Casimir inequalities for the spin-1 Heisenberg three-leg triangular strip

Each cell n ∈ ℤ has spins aₙ, bₙ and cₙ of length 1 (ħ = 1), and

H = Σₙ [aₙ·aₙ₊₁ + bₙ·bₙ₊₁ + cₙ·cₙ₊₁ + aₙ·bₙ + bₙ·cₙ + bₙ·aₙ₊₁ + cₙ·bₙ₊₁].

Bound the ground-state energy per cell, e, in exact rationals by adding angular momenta.

Bounds and percentage ranges are rounded outwards (lower ends down, upper ends up), but a fraction's decimal after ≈ is rounded to the nearest. The gap and percentages come from the printed bounds.

Averaged over n, let x = ⟨aₙ·aₙ₊₁ + cₙ·cₙ₊₁⟩/2, y = ⟨bₙ·bₙ₊₁⟩ and z = ⟨aₙ·bₙ + bₙ·cₙ + bₙ·aₙ₊₁ + cₙ·bₙ₊₁⟩/4, so that e = 2x + y + 4z. A block here is two groups of spins, with one coupling inside each and one between them. The pairs in a group of total length A add up to [A(A + 1) − Σs(s + 1)]/2, and groups of lengths A ≥ B have a scalar product in [−B(A + 1), AB]. A block's lowest level, averaged over its images under the lattice's symmetries, is a linear inequality on the means, and a linear program combines these.

Single bonds give x ≥ −2, y ≥ −2 and z ≥ −2, so e ≥ −4 − 2 − 8 = −14.

Blocks of three spins:
- With a₁ + a₂ of length 0, 1 or 2, b₁·(a₁ + a₂) + 2 a₁·a₂ is at least 0 − 4 = −4, −2 − 2 = −4 or −3 + 2 = −1, so x + z ≥ −2 (the last optimum had −4).
- (a₁ + b₁ + a₂)² ≥ 0 puts its three pairs' sum at or above (0 − 3×2)/2, so x + 2z ≥ −3 (was −6).
- With b₁ + b₂ of length 0, 1 or 2, c₁·(b₁ + b₂) + 2 b₁·b₂ is at least 0 − 4 = −4, −2 − 2 = −4 or −3 + 2 = −1, so y + z ≥ −2 (was −4).
Then e = (x + z) + (x + 2z) + (y + z) ≥ −2 − 3 − 2 = −7. An optimal point is x = −1, y = −1, z = −1.

Blocks of up to four spins:
- a₂·(a₁ + a₃) ≥ −1×(2 + 1), so x ≥ −3/2.
- With b₁ + a₂ of length 0, 1 or 2, 2 (a₁ + b₂)·(b₁ + a₂) + 3 b₁·a₂ is at least 0 − 6 = −6, −6 − 3 = −9 or −12 + 3 = −9, so 2x + 2y + 7z ≥ −9 (was −11).
Then e = (1/2)x + (1/2)(2x + 2y + 7z) + (1/2)(x + z) ≥ −3/4 − 9/2 − 1 = −25/4 = −6.25. An optimal point is x = −3/2, y = −5/4, z = −1/2. Such blocks of five or six gain nothing in x, y and z alone.

Bring in the uncoupled p = ⟨aₙ·bₙ₊₁ + bₙ·cₙ₊₁ + bₙ·aₙ₊₂ + cₙ·bₙ₊₂⟩/4 and q = ⟨aₙ·aₙ₊₂ + cₙ·cₙ₊₂⟩/2, which must cancel in the end:
- With a₁ + b₁ + b₂ + a₃ of length 0, 1, 2, 3 or 4, 3 a₂·(a₁ + b₁ + b₂ + a₃) + a₁·b₁ + a₁·b₂ + a₁·a₃ + b₁·b₂ + b₁·a₃ + b₂·a₃ is at least −4, −9, −10, −10 or −9, so 6x + y + 8z + 2p + q ≥ −10.
- With b₁ + b₂ of length 0, 1 or 2, (b₁ + b₂)·(c₁ + a₂) + 3 b₁·b₂ is at least 0 − 6 = −6, −3 − 3 = −6 or −6 + 3 = −3, so 3y + 4z ≥ −6.
- With b₁ + b₂ of length 0, 1 or 2, 2 (b₁ + b₂)·(c₁ + a₂) + 3 b₁·b₂ is at least 0 − 6 = −6, −6 − 3 = −9 or −12 + 3 = −9, so 3y + 8z ≥ −9.
- With a₁ + b₁ of length 0, 1 or 2, −2 a₃·(a₁ + b₁) + a₁·b₁ is at least 0 − 2 = −2, −2 − 1 = −3 or −4 + 1 = −3, so z − 2p − 2q ≥ −3.
- a₁·b₂ ≤ 1×1, so p ≤ 1.
Then e = (1/3)(6x + y + 8z + 2p + q) + (11/72)(3y + 4z) + (5/72)(3y + 8z) + (1/6)(z − 2p − 2q) − (1/3)p ≥ −10/3 − 11/12 − 5/8 − 1/2 − 1/3 = −137/24 ≈ −5.7083. An optimal point is x = −41/48, y = −1, z = −3/4, p = 1, q = 1/8.

Bring in the uncoupled r = ⟨cₙ·aₙ₊₁⟩ and t = ⟨bₙ·bₙ₊₂⟩, which must cancel in the end:
- With b₁ + c₁ + c₂ + b₃ of length 0, 1, 2, 3 or 4, 3 b₂·(b₁ + c₁ + c₂ + b₃) + b₁·c₁ + b₁·c₂ + b₁·b₃ + c₁·c₂ + c₁·b₃ + c₂·b₃ is at least −4, −9, −10, −10 or −9, so x + 6y + 8z + 2p + t ≥ −10.
- With b₁ + c₁ + a₂ of length 0, 1, 2 or 3, −2 b₃·(b₁ + c₁ + a₂) + b₁·c₁ + b₁·a₂ + c₁·a₂ is at least 0 − 3 = −3, −2 − 2 = −4, −4 + 0 = −4 or −6 + 3 = −3, so 2z − 4p + r − 2t ≥ −4.
- With b₁ + c₁ + a₂ + b₂ of length 0, 1, 2, 3 or 4, −b₃·(b₁ + c₁ + a₂ + b₂) + b₁·c₁ + b₁·a₂ + b₁·b₂ + c₁·a₂ + c₁·b₂ + a₂·b₂ is at least −4, −4, −3, −1 or 2, so 4z − 2p + r − t ≥ −4.
- c₁·a₂ ≤ 1×1, so r ≤ 1.
Then e = (11/35)(6x + y + 8z + 2p + q) + (4/35)(x + 6y + 8z + 2p + t) + (11/70)(z − 2p − 2q) + (1/140)(2z − 4p + r − 2t) + (1/10)(4z − 2p + r − t) − (11/35)p − (3/28)r ≥ −22/7 − 8/7 − 33/70 − 1/35 − 2/5 − 11/35 − 3/28 = −157/28 ≈ −5.6071. An optimal point is x = −11/14, y = −59/84, z = −5/6, p = 1, q = 1/12, r = 1, t = −1/3.

All two-group blocks of up to six among seven consecutive spins (ordered a₁, b₁, c₁, a₂, …), with 9 unknowns, give e ≥ −5.5291 from 9 inequalities, a separate certificate that is not printed. The uncoupled p, q, r and t were picked with hindsight, by trying subsets of the means in this program's certificate.

From above, take products of blocks in which two groups at full length are coupled to their least total spin. The projection theorem gives the moments, and a bond between blocks has their product. Periods of 1, 2 and 3 cells were searched.
- Single spins, repeated every two cells: point a₁, b₁, c₂ up and c₁, a₂, b₂ down. Then x = −1, y = −1 and z = (4×1 − 4×1)/8 = 0, so e ≤ −3.
- Pairs: nothing lower was found.
- Up to four spins, repeated every two cells: couple a₁ + c₁ (spin 2) with b₁ to total spin 1, pointing up, so that, for example, ⟨a₁·b₁⟩ = −3/2, ⟨aᶻ₁⟩ = 3/4 and ⟨bᶻ₁⟩ = −1/2; likewise a₂ + c₂ with b₂, pointing down. Then x = −9/16, y = −1/4 and z = (−4×3/2 + 4×3/8)/8 = −9/16, so e ≤ −29/8 = −3.625.

Numerically, weighted clusters of 8 spins certify e ≥ −5.332 (0.3 s for the best cluster tried), and a matrix-product state of bond dimension 32 certifies e ≤ −4.727 (1 s). The gap between the rational bounds −5.5291 (from all two-group blocks) and −29/8 is 1.90, about 40% of |e| ≈ 4.727. By the numerical bounds, the rational lower bound's own error is 10 to 43% of that gap.

The matrix-product state has x = −1.0714, y = −0.9306, z = −0.4135, p = 0.6404, q = 0.2364, r = 0.7104 and t = 0.1684 (uncertified). Its excess over −157/28, which includes its own error, is the sum of each inequality's slack times its multiplier:

inequality | slack | multiplier | product
6x + y + 8z + 2p + q ≥ −10 | 0.8502 | 11/35 | 0.2672
x + 6y + 8z + 2p + t ≥ −10 | 1.4862 | 4/35 | 0.1699
z − 2p − 2q ≥ −3 | 0.8329 | 11/70 | 0.1309
2z − 4p + r − 2t ≥ −4 | 0.9850 | 1/140 | 0.0070
4z − 2p + r − t ≥ −4 | 1.6072 | 1/10 | 0.1607
p ≤ 1 | 0.3596 | 11/35 | 0.1130
r ≤ 1 | 0.2896 | 3/28 | 0.0310

These products, from the rounded means, add up to 0.8797.

With coupling J on the z bonds, e = 2x + y + 4Jz. Keep to coupled pairs. Other blocks then matter too:
- b₂·(b₁ + b₃) ≥ −1×(2 + 1), so y ≥ −3/2.
- With a₁ + a₂ of length 0, 1 or 2, 2 b₁·(a₁ + a₂) + a₁·a₂ is at least 0 − 2 = −2, −4 − 1 = −5 or −6 + 1 = −5, so x + 4z ≥ −5.
- With b₁ + a₂ of length 0, 1 or 2, (a₁ + b₂)·(b₁ + a₂) + 3 b₁·a₂ is at least 0 − 6 = −6, −3 − 3 = −6 or −6 + 3 = −3, so x + y + 5z ≥ −6.
- b₂·(c₁ + a₂ + c₂ + a₃) ≥ −1×(4 + 1), so z ≥ −5/4.

J | optimal x, y, z | e ≥
0 to 1/3 | −3/2, −3/2, −3/8 | −9/2 − (3/2)J
1/3 to 7/8 | −3/2, −18/13, −6/13 | −57/13 − (24/13)J
7/8 to 9/8 | −3/2, −5/4, −1/2 | −17/4 − 2J
9/8 to 9/4 | −1, 0, −1 | −2 − 4J
9/4 to 8/3 | −1/5, 1/5, −6/5 | −1/5 − (24/5)J
8/3 to 4 | 0, 1/3, −5/4 | 1/3 − 5J